Which operators carry a lower bound: the π electrons of borole with its C5–H10 bond stretched to 1.25 Å

Borole (C₄H₅B, SMILES B1C=CC=C1, with its heavy atoms numbered from the left), with its C5–H10 bond stretched from 1.08 to 1.25 Å. Bond lengths in Å: C2–C3, C4–C5 1.34. We keep 4 electrons in 5 localized RHF/6-31G orbitals, and freeze the other 30. Filled in the mean field: 1 = π(C4–C5), 2 = π(C2–C3). Empty: 3 = p(B), 4 = π*(C4–C5), 5 = π*(C2–C3).

Let a_p and b_p remove an up and a down electron from orbital p, and E_pq = a_p†a_q + b_p†b_q. Then H = Σ h_pq E_pq + ½ Σ (pq|rs) (E_pq E_rs − δ_qr E_ps) is defined by these rounded integrals, with h_pq = h_qp and (pq|rs) = (qp|rs) = (rs|pq). Any others are set to zero. That can drop small repulsion integrals. With that and the rounding, this H is only a model of the active space. Energies are in millihartree.
h11 = −1284, h22 = −1284, h33 = −810, h44 = −974, h55 = −975, h12 = −75, h13 = 27, h14 = −36, h15 = 6, h23 = 27, h24 = −6, h25 = 36, h34 = 88, h35 = −88, h45 = 50
(11|11) = 437, (11|22) = 233, (11|33) = 258, (11|44) = 457, (11|55) = 238, (22|22) = 437, (22|33) = 258, (22|44) = 237, (22|55) = 457, (33|33) = 476, (33|44) = 253, (33|55) = 253, (44|44) = 504, (44|55) = 245, (55|55) = 504
(12|12) = 5, (13|13) = 17, (14|14) = 136, (15|15) = 7, (23|23) = 17, (24|24) = 7, (25|25) = 135, (34|34) = 8, (35|35) = 8, (45|45) = 6
(11|13) = −36, (11|14) = −7, (11|15) = 27, (11|23) = 4, (11|24) = 24, (11|25) = −22, (22|13) = 4, (22|14) = 21, (22|15) = −24, (22|23) = −36, (22|24) = −27, (22|25) = 7, (33|13) = 39, (33|14) = −36, (33|23) = 39, (33|25) = 36, (33|34) = 8, (33|35) = −8, (33|45) = −8, (44|13) = −43, (44|14) = 6, (44|15) = 30, (44|24) = 27, (44|25) = −28, (44|45) = 7, (55|14) = 28, (55|15) = −27, (55|23) = −43, (55|24) = −29, (55|25) = −7, (55|45) = 7
(12|14) = 16, (12|25) = −16, (12|34) = −4, (12|35) = 4, (13|14) = −7, (13|15) = −6, (13|23) = 6, (13|24) = −5, (13|25) = 13, (14|23) = −13, (14|24) = −4, (14|25) = −17, (14|34) = −28, (14|35) = 4, (14|45) = 20, (15|23) = 5, (15|24) = 6, (15|25) = −4, (23|24) = 6, (23|25) = 7, (25|34) = 4, (25|35) = −28, (25|45) = −20, (34|45) = −4, (35|45) = 4

E₀ is the lowest energy of this finite-basis H for 4 electrons with total spin 0. ⟨H⟩ is linear in the moments γ_pq = ⟨E_pq⟩ and Γ(pq|rs) = ⟨E_pq E_rs⟩ − δ_qr γ_ps, the spin-free one- and two-electron reduced density matrices (RDMs). As H is real, we can take the state to be real, with γ_pq = γ_qp and Γ(pq|rs) = Γ(rs|pq) = Γ(qp|sr). Minimizing ⟨H⟩ over all values of the moments that meet a chosen set of necessary conditions is a semidefinite program, and gives a lower bound (the variational 2-RDM method, or bootstrap).

Our operators are the excitations E_pq, the triplet excitations M_pq = √6 b_p†a_q, the singlet pairs S_pq = b_q a_p + b_p a_q, the triplet pairs T_pq = √6 a_q a_p, the hole pairs S† and T†, and c_p = √2 a_p and c†. The square roots only clear fractions. Averaging a state over all directions of its spin leaves γ and Γ unchanged, so we always do so, for trial states too. Then γ and Γ determine the averages of our operators' products. Normal ordering gives
⟨E_pq†E_rs⟩ = δ_pr γ_qs + Γ(qp|rs)
⟨M_pq†M_rs⟩ = 3δ_pr γ_qs − Γ(qp|rs) − 2Γ(qs|rp)
⟨S_pq†S_rs⟩ = Γ(pr|qs) + Γ(ps|qr)
⟨T_pq†T_rs⟩ = Γ(pr|qs) − Γ(ps|qr)

The N-representability conditions that we impose are:
- Sum rules, two for the number of electrons and one for the total spin: Σ γ_pp = 4, Σ_r Γ(pq|rr) = 3γ_pq and Σ_r Γ(pr|rq) = 0.
- Box bounds: 0 ≤ γ_pp ≤ 2, 0 ≤ Γ(pp|qq) ≤ 4, and any other γ is within ±1 and Γ within ±2.
- ⟨A†A⟩ ≥ 0 for each single operator A above.
- The square O†O has ⟨O†O⟩ ≥ 0 for every real combination O of the operators in a chosen basis, so that their moment matrix ⟨A†B⟩ is positive semidefinite. It has a block for each type of operator, and the constant 1 counts as type E. Complete blocks give the P (S, T), Q (S†, T†) and G (E, M) conditions.

This H is small enough to diagonalize, so we do that first. To make a trial state, we take the main kets of the exact lowest state, and optimize and round their amplitudes. This trial state, which we don't normalize, gives an upper bound. In its kets, pq creates the singlet pair a_p†b_q† + a_q†b_p†, and pp creates a_p†b_p†.
ψ = 200|11 22⟩ − 40|11 55⟩ − 40|22 44⟩ + 8|22 34⟩ + 8|44 55⟩ − 7|11 35⟩ − 5|15 24⟩ − 4|11 33⟩ + 4|11 45⟩ − 4|12 44⟩ − 4|12 55⟩ − 4|22 33⟩ + 4|22 45⟩ + 2|14 22⟩ − |13 25⟩ + |14 23⟩ − |15 44⟩ − |22 55⟩ + |24 55⟩ − |34 55⟩ + |35 44⟩
Its energy is U ≈ −3398.226, and its correlation energy, counted from its first ket, is 58. The orbitals hold 1.91, 1.91, 0.01, 0.08 and 0.08 electrons, each rounded separately. By the gap we mean U minus the lower bound, and by a gain or loss a rise or fall of the lower bound. We also use E₀ to judge our progress and decide when to stop.

We start with all 111 operators in the basis. The bound is then −3399.977, and the gap is 1.751. Adding the T1 and T2 conditions as well, ⟨O†O + OO†⟩ ≥ 0 for every cubic O, would leave 0.425. The question is which of our operators the bound needs, if we let the gap grow to a limit of about 17. Choices are made before rounding, and ties or very near ties are broken arbitrarily. Gains, losses and computed bounds follow from the rounded gaps, so a very small gain or loss shows as zero. Moments, matrix entries, weights and other diagnostics are each rounded from unrounded values, so they can disagree in the last digits, or show as zero when small. Numbers are computed in floating point unless they are called proved. Proved bounds are rounded outwards, and the windows between them come from the printed numbers, as do percentages. By the minimizer we mean the optimal moments, taken near their analytic centre if they aren't unique.

Leaving aside the smallest blocks:
block | operators | gap without it | gap with no other block
E | 26 | 40.1 | 49.3
M | 25 | 2.717 | 521
S | 15 | 5.54 | 1570
S† | 15 | 1.889 | 1917
T | 10 | 2.132 | 5299
T† | 10 | 1.751 | 5688

The dual solution is a certificate: it writes ⟨H⟩ as the bound plus nonnegative terms, such as weighted squares. A term's slack is its value in ψ, so the slacks add up to the gap and show where the bound, or ψ, falls short. In a tight certificate, an operator's square can therefore have a large weight only if the operator nearly annihilates ψ. A certificate's split into squares isn't unique, so squares that we quote in different places can come from different splits.

These are some of the certificate's main squares:
weight | operator | slack
174 | E14 + 0.21 E41 + 0.2 E55 − 0.18 + … | 0.20
171 | E25 − 0.21 E44 + 0.2 E52 − 0.17 E11 + … | 0.21
48 | E22 − 0.97 E11 + 0.97 E55 − 0.92 E44 + … | 0.21
39 | M25 − 0.23 M11 − 0.22 M44 + 0.22 M53 + … | 0.09
38 | M14 − 0.25 M44 − 0.24 M11 + 0.23 M43 + … | 0.08
29 | S34 + 0.72 S44 − 0.58 S35 − 0.31 S45 + … | 0.05
22 | S55 − 0.83 S35 − 0.22 S23 + 0.17 S22 + … | 0.03
7.2 | S44 + 0.76 S35 + 0.47 S45 + 0.27 S23 + … | 0.01
To see why E14 and E41 go together, note that E14|22 44⟩ = E41|11 22⟩. These kets have amplitudes −40 and 200 in ψ, so they cancel in E14 + 0.2 E41. Its square averages to 0.0064 in ψ, against 0.082 for E14 alone.
The sum E11 + E44 counts the electrons in π(C4–C5) and π*(C4–C5) together, and that number fluctuates much less than its parts: its variance is 0.0076 in ψ, against 0.16 for E44 alone.
The sum E22 + E55 counts the electrons in π(C2–C3) and π*(C2–C3) together, and that number fluctuates much less than its parts: its variance is 0.0069 in ψ, against 0.16 for E22 alone.

We first remove the whole of blocks S†, T†, c and c†, which leaves a gap of 1.889. We then try removing each operator in turn, and drop the constant, E33, M22, M33, T12 and T45, which add little. That leaves a gap of 1.926. From here we remove one operator at a time. Removing an operator is like adding an infinite ε to its diagonal entry in the moment matrix. As ε grows, the bound falls at the rate Z, the operator's diagonal entry in the certificate's Gram matrix. But Z shrinks as other operators take over, at first over the range r = −Z/(dZ/dε). So Zr is a rough guide to the loss. It is usually too low, and far too low if the others can't take over fully. One extra solve gives Z and r for every operator, from the interior-point solver's Hessian on the central path at a barrier weight of gap/200. The first time, we try every removal by solving again. After that we try the four with the least Zr, five at random, and those that lost least when last tried. We take the one that loses least, and the tables show it with a random sample of the others that we tried.

With 70 operators left, the gap is 1.926. We try 70 removals, and show 5.
operator | Z | r | Zr | loss
E21 | 2.4 | 0.079 | 0.19 | 0.423
E31 | 0.42 | 1.5 | 0.63 | 1.15
M52 | 1.2 | 0.39 | 0.47 | 0.833
M53 | 5.0 | 0.0059 | 0.030 | 0.036
T13 | 26 | 0.015 | 0.39 | 0.464
We remove M53, which moves an electron from p(B) to π*(C2–C3) and flips its spin.

Next we remove these, with the gap after each: M43 → 1.986; M35 → 2.032; M55 → 2.113; E53 → 2.182.

With 65 operators left, the gap is 2.182. We try 10 removals, and show 6.
operator | Z | r | Zr | loss
E51 | 0.21 | 2.0 | 0.42 | 0.739
E55 | 51 | 0.087 | 4.4 | 10.55
M23 | 7.1 | 0.0070 | 0.050 | 0.172
M34 | 0.69 | 0.11 | 0.076 | 0.071
M45 | 0.44 | 0.11 | 0.048 | 0.061
S13 | 38 | 0.016 | 0.61 | 8.16
We remove M45, which moves an electron from π*(C2–C3) to π*(C4–C5) and flips its spin.

Next we remove these, with the gap after each: M34 → 2.281; M54 → 2.319; M21 → 2.335; M12 → 2.347; M11 → 2.353; M44 → 2.375.

With 58 operators left, the gap is 2.375. We try 10 removals, and show 7.
operator | Z | r | Zr | loss
M13 | 5.3 | 0.010 | 0.053 | 0.237
M23 | 7.1 | 0.0089 | 0.063 | 0.214
M24 | 1.8 | 0.057 | 0.10 | 0.154
M42 | 0.032 | 3.5 | 0.11 | 0.158
M51 | 0.031 | 3.5 | 0.11 | 0.158
S15 | 3.3 | 0.054 | 0.18 | 0.425
S34 | 45 | 0.022 | 1.0 | 4.07
We remove M24, which moves an electron from π*(C4–C5) to π(C2–C3) and flips its spin.
The new minimizer has Γ(12|44) = 0.026 (0.016 in ψ; coefficient 0 in ⟨H⟩) and Γ(14|14) = −0.390 (−0.381 in ψ; coefficient 136 in ⟨H⟩, counting every term with this moment). For A = M14, B = M24, C = M41 and D = M31,
⟨A†A⟩ = 3γ44 − 2Γ(11|44) − Γ(14|41) = 0.2586
⟨A†B⟩ = −2Γ(12|44) − Γ(14|42) = −0.0428, ⟨B†B⟩ = 3γ44 − 2Γ(22|44) − Γ(24|42) = 0.049
⟨A†C⟩ = −3Γ(14|14) = 1.1688, ⟨B†C⟩ = −3Γ(14|24) = −0.092, ⟨C†C⟩ = 3γ11 − 2Γ(11|44) − Γ(14|41) = 5.697
⟨A†D⟩ = −3Γ(13|14) = −0.227, ⟨B†D⟩ = −Γ(13|24) − 2Γ(14|23) = −0.045, ⟨C†D⟩ = −2Γ(11|34) − Γ(13|41) = 0.01, ⟨D†D⟩ = 3γ11 − 2Γ(11|33) − Γ(13|31) = 5.70
So O = A + 0.5B − 0.2C + 0.04D has ⟨O†O⟩ = −0.0042, against 0.0085 in ψ.

With 57 operators left, the gap is 2.529. We try 12 removals, and show 5.
operator | Z | r | Zr | loss
E25 | 178 | 0.033 | 5.9 | 18.23
E43 | 3.9 | 0.012 | 0.047 | 1.51
M15 | 1.3 | 0.043 | 0.056 | 0.074
S55 | 31 | 0.059 | 1.8 | 35.9
T24 | 4.2 | 0.20 | 0.84 | 1.50
We remove M15, which moves an electron from π*(C2–C3) to π(C4–C5) and flips its spin.
The new minimizer has Γ(12|55) = 0.026 (0.016 in ψ; coefficient 0 in ⟨H⟩) and Γ(25|25) = −0.387 (−0.381 in ψ; coefficient 135 in ⟨H⟩). For A = M25, B = M15, C = M52 and D = M32,
⟨A†A⟩ = 3γ55 − 2Γ(22|55) − Γ(25|52) = 0.2539
⟨A†B⟩ = −2Γ(12|55) − Γ(15|52) = −0.0430, ⟨B†B⟩ = 3γ55 − 2Γ(11|55) − Γ(15|51) = 0.051
⟨A†C⟩ = −3Γ(25|25) = 1.1612, ⟨B†C⟩ = −3Γ(15|25) = −0.096, ⟨C†C⟩ = 3γ22 − 2Γ(22|55) − Γ(25|52) = 5.707
⟨A†D⟩ = −3Γ(23|25) = 0.226, ⟨B†D⟩ = −2Γ(13|25) − Γ(15|23) = 0.046, ⟨C†D⟩ = −2Γ(22|35) − Γ(23|52) = −0.01, ⟨D†D⟩ = 3γ22 − 2Γ(22|33) − Γ(23|32) = 5.70
So O = A + 0.5B − 0.2C − 0.04D has ⟨O†O⟩ = −0.0043, against 0.0080 in ψ.

Next we remove these, with the gap after each: M51 → 2.807; M42 → 2.961.

With 54 operators left, the gap is 2.961. We try 9 removals, and show 7.
operator | Z | r | Zr | loss
M13 | 2.4 | 0.026 | 0.062 | 0.27
M23 | 2.5 | 0.023 | 0.058 | 0.26
M25 | 26 | 0.036 | 0.94 | 0.99
M32 | 0.060 | 3.2 | 0.19 | 0.30
S24 | 5.3 | 0.057 | 0.30 | 0.70
S44 | 38 | 0.053 | 2.0 | 2.84
T24 | 4.6 | 0.20 | 0.92 | 1.74
We remove M23, which moves an electron from p(B) to π(C2–C3) and flips its spin.
The new minimizer has Γ(12|34) = −0.013 (0.001 in ψ; coefficient −8 in ⟨H⟩). For A = M14, B = M23 and C = M41,
⟨A†A⟩ = 3γ44 − 2Γ(11|44) − Γ(14|41) = 0.260
⟨A†B⟩ = −2Γ(12|34) − Γ(14|32) = 0.035, ⟨B†B⟩ = 3γ33 − 2Γ(22|33) − Γ(23|32) = 0.023
⟨A†C⟩ = −3Γ(14|14) = 1.18, ⟨B†C⟩ = −2Γ(13|24) − Γ(14|23) = −0.04, ⟨C†C⟩ = 3γ11 − 2Γ(11|44) − Γ(14|41) = 5.68
So O = A − 0.9B − 0.2C has ⟨O†O⟩ = −0.044, against 0.017 in ψ.

With 53 operators left, the gap is 3.22. We try 10 removals, and show 6.
operator | Z | r | Zr | loss
E24 | 20 | 0.048 | 1.0 | 7.68
M13 | 2.8 | 0.038 | 0.11 | 0.41
M32 | 0.059 | 3.3 | 0.19 | 0.31
S12 | 0.22 | 1.7 | 0.37 | 0.75
S25 | 38 | 0.013 | 0.49 | 1.65
T35 | 26 | 0.042 | 1.1 | 6.12
We remove M32, which moves an electron from π(C2–C3) to p(B) and flips its spin.
The new minimizer has Γ(25|25) = −0.393 (−0.381 in ψ; coefficient 135 in ⟨H⟩) and Γ(22|55) = 0.012 (0.005 in ψ). For A = M25, B = M52, C = M14 and D = M32,
⟨A†A⟩ = 3γ55 − 2Γ(22|55) − Γ(25|52) = 0.2500
⟨A†B⟩ = −3Γ(25|25) = 1.178, ⟨B†B⟩ = 3γ22 − 2Γ(22|55) − Γ(25|52) = 5.68
⟨A†C⟩ = −2Γ(12|54) − Γ(14|52) = 0.073, ⟨B†C⟩ = −Γ(14|25) − 2Γ(15|24) = 0.18, ⟨C†C⟩ = 3γ44 − 2Γ(11|44) − Γ(14|41) = 0.26
⟨A†D⟩ = −3Γ(23|25) = 0.271, ⟨B†D⟩ = −2Γ(22|35) − Γ(23|52) = −0.01, ⟨C†D⟩ = −2Γ(13|24) − Γ(14|23) = −0.05, ⟨D†D⟩ = 3γ22 − 2Γ(22|33) − Γ(23|32) = 5.69
So O = A − 0.2B − 0.1C − 0.05D has ⟨O†O⟩ = −0.012, against 0.0063 in ψ.

Next we remove these, with the gap after each: M31 → 3.90; M13 → 4.23.

With 50 operators left, the gap is 4.23. We try 10 removals, and show 8.
operator | Z | r | Zr | loss
E12 | 3.7 | 0.15 | 0.56 | 5.13
E14 | 187 | 0.069 | 13 | 19.13
E15 | 20 | 0.053 | 1.1 | 7.31
E34 | 3.0 | 0.080 | 0.24 | 0.42
E35 | 3.2 | 0.091 | 0.29 | 0.52
E54 | 4.7 | 0.085 | 0.40 | 0.59
S33 | 117 | 0.28 | 33 | 183.0
S35 | 63 | 0.11 | 6.9 | 33.7
We remove E34, which moves an electron from π*(C4–C5) to p(B).

With 49 operators left, the gap is 4.65. We try 11 removals, and show 7.
operator | Z | r | Zr | loss
E14 | 191 | 0.11 | 21 | 18.99
E31 | 0.84 | 1.8 | 1.5 | 2.62
E35 | 2.5 | 0.093 | 0.23 | 0.42
E54 | 5.3 | 0.073 | 0.39 | 0.64
M14 | 13 | 0.029 | 0.38 | 0.29
M41 | 0.62 | 0.57 | 0.35 | 0.44
S11 | 2.2 | 0.83 | 1.8 | 5.03
We remove M14, which moves an electron from π*(C4–C5) to π(C4–C5) and flips its spin. That makes S11 matter more: its loss rises from 5.03 to 16.53.
The new minimizer has Γ(14|14) = −0.405 (−0.381 in ψ; coefficient 136 in ⟨H⟩), Γ(11|44) = 0.017 (0.006 in ψ), γ11 = 1.90, γ44 = 0.090 and Γ(14|41) = 0.005. For O = M14 − 0.2 M41,
⟨O†O⟩ = [3γ44 − 2Γ(11|44) − Γ(14|41)] + 0.04[3γ11 − 2Γ(11|44) − Γ(14|41)] + 1.2Γ(14|14) = 0.231 + 0.226 − 0.486 = −0.029, against 0.017 in ψ.

With 48 operators left, the gap is 4.94. We try 9 removals, and show 7.
operator | Z | r | Zr | loss
E11 | 50 | 3.3 | 165 | 61.5
E23 | 35 | 0.020 | 0.70 | 4.64
E35 | 2.4 | 0.094 | 0.23 | 0.40
E44 | 29 | 0.15 | 4.4 | 9.55
M41 | 0.023 | 3.6 | 0.083 | 0.15
S25 | 31 | 0.019 | 0.59 | 2.20
S34 | 70 | 0.12 | 8.4 | 22.22
We remove M41, which moves an electron from π(C4–C5) to π*(C4–C5) and flips its spin.
The new minimizer has Γ(25|25) = −0.395 (−0.381 in ψ; coefficient 135 in ⟨H⟩) and Γ(22|55) = 0.013 (0.005 in ψ). For A = M25, B = M52 and C = M41,
⟨A†A⟩ = 3γ55 − 2Γ(22|55) − Γ(25|52) = 0.248
⟨A†B⟩ = −3Γ(25|25) = 1.186, ⟨B†B⟩ = 3γ22 − 2Γ(22|55) − Γ(25|52) = 5.68
⟨A†C⟩ = −Γ(14|25) − 2Γ(15|24) = 0.27, ⟨B†C⟩ = −2Γ(12|54) − Γ(14|52) = 0.06, ⟨C†C⟩ = 3γ11 − 2Γ(11|44) − Γ(14|41) = 5.66
So O = A − 0.2B − 0.05C has ⟨O†O⟩ = −0.011, against 0.017 in ψ.

Next we remove these, with the gap after each: M25 → 5.29; M52 → 5.29; E35 → 5.63.

With 44 operators left, the gap is 5.63. We try 10 removals, and show 7.
operator | Z | r | Zr | loss
E43 | 5.2 | 0.017 | 0.088 | 32.1
E45 | 5.1 | 0.058 | 0.30 | 0.35
E51 | 0.34 | 1.9 | 0.65 | 1.16
E54 | 4.6 | 0.064 | 0.29 | 0.35
S12 | 0.30 | 1.7 | 0.51 | 1.29
S25 | 17 | 0.049 | 0.83 | 6.49
S33 | 113 | 0.37 | 42 | 232.7
We remove E45, which moves an electron from π*(C2–C3) to π*(C4–C5).

With 43 operators left, the gap is 5.98. We try 13 removals, and show 6.
operator | Z | r | Zr | loss
E42 | 0.39 | 2.0 | 0.78 | 1.40
E51 | 0.41 | 1.9 | 0.78 | 1.39
E54 | 2.6 | 0.072 | 0.19 | 0.22
S15 | 11 | 0.068 | 0.75 | 10.99
S24 | 9.1 | 0.064 | 0.58 | 1.36
T15 | 8.3 | 0.23 | 1.9 | 4.27
We remove E54, which moves an electron from π*(C4–C5) to π*(C2–C3).

With 42 operators left, the gap is 6.20. We try 9 removals, and show 6.
operator | Z | r | Zr | loss
E41 | 10 | 2.0 | 20 | 17.48
E42 | 0.42 | 2.0 | 0.84 | 1.51
E43 | 4.7 | 0.026 | 0.12 | 32.0
E51 | 0.43 | 1.9 | 0.82 | 1.48
S12 | 0.32 | 1.7 | 0.54 | 1.44
S24 | 10 | 0.081 | 0.81 | 83.0
We remove S12, which takes a singlet pair from π(C4–C5) and π(C2–C3). That makes E51 matter more: its loss rises from 1.48 to 4.08.
The new minimizer has Γ(13|23) = −0.140 (0.00 in ψ; coefficient 12 in ⟨H⟩), Γ(11|22) = 3.66, Γ(12|21) = −1.78, Γ(14|25) = 0.05, Γ(15|24) = −0.17, Γ(33|33) = 0.006, Γ(34|35) = −0.004, Γ(44|55) = 0.03 and Γ(45|54) = −0.03. For O = S33 + 0.6 S45 + 0.2 S12,
⟨O†O⟩ = 2Γ(33|33) + 0.36[Γ(44|55) + Γ(45|54)] + 0.04[Γ(11|22) + Γ(12|21)] + 2.4Γ(34|35) + 0.8Γ(13|23) + 0.24[Γ(14|25) + Γ(15|24)] = 0.012 + 0.000 + 0.075 − 0.010 − 0.112 − 0.029 = −0.064, against 0.064 in ψ.

With 41 operators left, the gap is 7.64. We try 16 removals, and show 8.
operator | Z | r | Zr | loss
E21 | 5.2 | 0.18 | 0.94 | 9.36
E32 | 1.0 | 1.9 | 1.9 | 3.23
E42 | 0.81 | 3.1 | 2.5 | 3.99
S45 | 45 | 0.13 | 5.9 | 99.4
T14 | 64 | 0.11 | 7.0 | 3.26
T24 | 7.5 | 0.36 | 2.7 | 4.66
T25 | 60 | 0.11 | 6.6 | 3.56
T34 | 35 | 0.10 | 3.5 | 19.43
We remove E32, which moves an electron from π(C2–C3) to p(B).
The new minimizer has Γ(13|23) = −0.22 (0.00 in ψ; coefficient 12 in ⟨H⟩) and Γ(23|25) = −0.17 (−0.07 in ψ; coefficient 14 in ⟨H⟩). For A = E25, B = E13, C = E32 and D = E52,
⟨A†A⟩ = γ55 + Γ(25|52) = 0.097
⟨A†B⟩ = Γ(13|52) = 0.016, ⟨B†B⟩ = γ33 + Γ(13|31) = 0.028
⟨A†C⟩ = Γ(23|25) = −0.166, ⟨B†C⟩ = Γ(13|23) = −0.218, ⟨C†C⟩ = γ22 + Γ(23|32) = 1.87
⟨A†D⟩ = Γ(25|25) = −0.408, ⟨B†D⟩ = Γ(13|25) = −0.066, ⟨C†D⟩ = Γ(23|52) = 0.00, ⟨D†D⟩ = γ22 + Γ(25|52) = 1.86
So O = A + 0.8B + 0.2C + 0.2D has ⟨O†O⟩ = −0.031, against 0.061 in ψ.

With 40 operators left, the gap is 10.87. We try 15 removals, and show 9.
operator | Z | r | Zr | loss
E12 | 5.0 | 0.19 | 1.0 | 9.13
E31 | 1.5 | 3.5 | 5.3 | 25.3
E43 | 2.1 | 0.088 | 0.18 | 32.1
S14 | 27 | 0.040 | 1.1 | 9.67
S22 | 3.9 | 2.1 | 8.2 | 50.2
S34 | 72 | 0.28 | 20 | 151.7
T14 | 57 | 0.090 | 5.1 | 3.54
T15 | 9.5 | 0.29 | 2.8 | 21.2
T25 | 51 | 0.10 | 5.1 | 3.11
We remove T25, which takes a triplet pair from π(C2–C3) and π*(C2–C3).
The new minimizer has Γ(22|35) = 0.056 (0.00 in ψ; coefficient 0 in ⟨H⟩), Γ(23|52) = −0.024 (−0.001 in ψ; coefficient 14 in ⟨H⟩), Γ(22|33) = 0.06, Γ(22|55) = 0.01, Γ(23|32) = 0.01 and Γ(25|52) = 0.01. For O = T25 − 0.7 T23,
⟨O†O⟩ = [Γ(22|55) − Γ(25|52)] + 0.49[Γ(22|33) − Γ(23|32)] − 1.4[Γ(22|35) − Γ(23|52)] = 0.000 + 0.025 − 0.112 = −0.087, against 0.0082 in ψ.

Every removal that we try now would take the gap past our limit, so we stop. A check of all the removals shows that the cheapest, of T14, would raise it to 18.51. We end with these 39 operators, for which the bound is −3412.21 and the gap is 13.98:
Block E: all but the constant, E32, E33, E34, E35, E45, E53 and E54
Block S: all but S12
Block T: all but T12, T25 and T45

Losses don't add. Two operators that can stand in for each other lose more together than the sum, and two that need each other lose less. We try a random 40 of the 531 pairs that share an orbital or a block. These are the three that lose most relative to the sum, the two that lose least, and two more at random:
A | B | without A | without B | without both
E24 | T34 | 33.4 | 24.6 | 65.1
E25 | E42 | 86.6 | 4.87 | 88.5
E31 | E52 | 26.1 | 18.3 | 90.8
E44 | S45 | 10.26 | 190.4 | 384
S15 | T13 | 100.7 | 18.5 | 215.3
S45 | S55 | 190.4 | 370 | 443
T23 | T35 | 13.53 | 8.10 | 16.0

The sum-of-squares certificate for the conditions that we chose, rounded to rational numbers and verified in exact arithmetic, proves E₀ ≥ −3412.21. These are some of its main squares:
weight | operator | slack
203 | E14 + 0.22 E41 − 0.19 E23 + 0.11 E13 + … | 1.1
133 | E25 + 0.23 E52 + 0.19 E15 + 0.16 E13 + … | 1.6
80 | S55 + 0.23 S22 + 0.22 S45 − 0.21 S25 + … | 0.8
55 | S44 + 0.35 S45 + 0.24 S14 + 0.21 S11 + … | 0.3
49 | E22 − 0.99 E11 − 0.7 E44 + 0.67 E55 + … | 2.3
44 | T23 − 0.58 T35 − 0.47 T13 + 0.26 T24 + … | 0.1
Since E14 takes an electron from the nearly empty π*(C4–C5), it nearly annihilates ψ, and its square averages to only 0.082 there.

With the trial state, we have proved −3412.21 ≤ E₀ ≤ −3398.22, a window of 13.99, or 24% of ψ's correlation energy. Our earlier diagonalization gave E₀ ≈ −3398.64, so the lower bound is off by 13.57 and the upper by 0.42.